Partition function of an Ising antiferromagnet on a 2×6 grid with both diagonals

Spins σ = ±1 on sites a to l have H = −ΣJσσ′ over 26 bonds.
J = −1: ab, ag, ah, bc, bg, bh, bi, cd, ch, ci, cj, de, di, dj, dk, ef, ej, ek, el, fk, fl, gh, hi, ij, jk, kl
Bound ln Z at kT = 2.

Bounds are rounded outwards (lower ones down, upper ones up), and the gaps between them come from the printed numbers.

As a trial state, keep only the tree ah, bg, bi, cd, ch, de, di, el, fk, ij, jk. Correlations multiply along it, with t = tanh(1/2) = 0.4621, so the other bonds' J⟨σσ⟩ are: ab via hcdi, t⁵; ag via hcdib, −t⁶; bc via id, t³; bh via idc, −t⁴; ci via d, −t²; cj via di, t³; dj via i, −t²; dk via ij, t³; ef via dijk, t⁵; ej via di, t³; ek via dij, −t⁴; fl via kjide, −t⁶; gh via bidc, t⁵; hi via cd, t³; kl via jide, t⁵. Gibbs–Bogoliubov adds (−2t² + 5t³ − 2t⁴ + 4t⁵ − 2t⁶)/T to 12 ln 2 + 11 ln cosh(1/2), so ln Z ≥ 9.658. Retuning the tree's correlations gives 9.695, with di moving most, to −0.62.

If a random tree contains each bond with probability ρ, then H is the mean of tree models with couplings J/ρ, and convexity bounds ln Z from above. With the three trees
ah, bg, bh, ci, dj, dk, ek, fk, hi, ij, kl
ab, ag, bc, cd, ch, cj, ef, fk, fl, ij, jk
ah, bg, bi, ci, de, di, ef, ej, el, gh, kl
equally likely, ln Z ≤ 12 ln 2 + (19/3) ln cosh(3/2) + (14/3) ln cosh(3/4) ≤ 14.941. Over all 331,776 spanning trees, ρ is the effective resistance: 1/3 on bh, ci, dj, ek; 5/12 on bc, bi, cd, ch, cj, de, di, dk, ej, hi, ij, jk; 11/24 on ab, ah, bg, ef, el, fk, gh, kl; 1/2 on ag, fl. That gives 14.712.

Any n sites can hold Σρ ≤ n − 1, and within that limit the best ρ evens out |J|/ρ. The densest part is the whole graph, with Σ|J| = 26 for eleven tree bonds. So ln Z ≤ 12 ln 2 + 11 ln cosh(13/11) ≤ 14.683, whatever the signs.

Splitting Z by the relative signs of some spins merges them into one, which feels the sum of their fields. Each line bounds one branch's ln Z with its own best ρ, after any constant ΣJσσ′/T among the merged spins.
c = i: field −2b − 2d − 2h − 2j; −1/2 + 11 ln 2 + 10 ln cosh(5/4) ≤ 13.483
c = −i: field 0; 1/2 + 11 ln 2 + 5 ln cosh(11/10) + 3 ln cosh(1) ≤ 11.986
c = i = d: field −2b − e − 2h − 3j − k; −3/2 + 10 ln 2 + ln cosh(3/2) + 8 ln cosh(5/4) ≤ 11.373
c = i = −d: field −2b + e − 2h − j + k; 1/2 + 10 ln 2 + 4 ln cosh(5/4) + 5 ln cosh(11/10) ≤ 12.535
c = −i = d: field −e − j − k; 1/2 + 10 ln 2 + 5 ln cosh(11/10) + 3 ln cosh(1) ≤ 11.293
c = −i = −d: field e + j + k; 1/2 + 10 ln 2 + 5 ln cosh(11/10) + 3 ln cosh(1) ≤ 11.293
c = i = d = e: field −2b − f − 2h − 4j − 2k − l; −2 + 9 ln 2 + ln cosh(2) + ln cosh(3/2) + 6 ln cosh(5/4) ≤ 10.234
c = i = d = −e: field −2b + f − 2h − 2j + l; −1 + 9 ln 2 + 4 ln cosh(5/4) + 4 ln cosh(1) ≤ 9.517
c = i = −d = e: field −2b − f − 2h − 2j − l; 1 + 9 ln 2 + 4 ln cosh(5/4) + 4 ln cosh(1) ≤ 11.517
c = i = −d = −e: field −2b + f − 2h + 2k + l; 9 ln 2 + 4 ln cosh(5/4) + 3 ln cosh(7/6) + ln cosh(1/2) ≤ 10.600
c = −i = d = e: field −f − 2j − 2k − l; 9 ln 2 + 4 ln cosh(5/4) + 3 ln cosh(1) ≤ 10.083
c = −i = d = −e: field f + l; 1 + 9 ln 2 + 3 ln cosh(1) + 3 ln cosh(5/6) + ln cosh(1/2) ≤ 9.600
c = −i = −d = e: field −f − l; 1 + 9 ln 2 + 3 ln cosh(1) + 3 ln cosh(5/6) + ln cosh(1/2) ≤ 9.600
c = −i = −d = −e: field f + 2j + 2k + l; 9 ln 2 + 4 ln cosh(5/4) + 3 ln cosh(1) ≤ 10.083
The table sums Z over these branches and those of further splits, giving each its own retuned tree for the lower bound. The spins are picked greedily for the upper bound, in an untimed search. Gaps are relative to ln Z − 12 ln 2, which by enumeration is 2.012.
spins merged | ln Z ≥ | ln Z ≤ | gap | time
ci | 9.954 | 13.685 | 185% | 0.1 s
cid | 9.981 | 13.172 | 159% | 0.2 s
cide | 10.071 | 12.466 | 119% | 0.3 s
cidef | 10.167 | 11.952 | 89% | 0.6 s
cidefb | 10.191 | 11.522 | 66% | 1 s
cidefba | 10.294 | 10.895 | 30% | 1 s
cidefbak | 10.323 | 10.487 | 8.2% | 1 s

Of 20 rings of 3 bonds, all are frustrated; of 31 rings of 4 bonds, none is frustrated. Enumeration gives the levels −14 (×2), −12 (×8), −10 (×24), −8 (×96), … and ln Z = 10.330. Bethe's choice ρ = 1 gives 11.441, which the bounds already show to be too high. At other temperatures, without branching, ln Z is bounded as follows.
T | tree ≥ | exact | reweighted ≤
8 | 8.40 | 8.49 | 8.80
4 | 8.64 | 8.91 | 10.14
1 | 15.20 | 15.37 | 26.80
1/2 | 28.76 | 28.77 | 52.70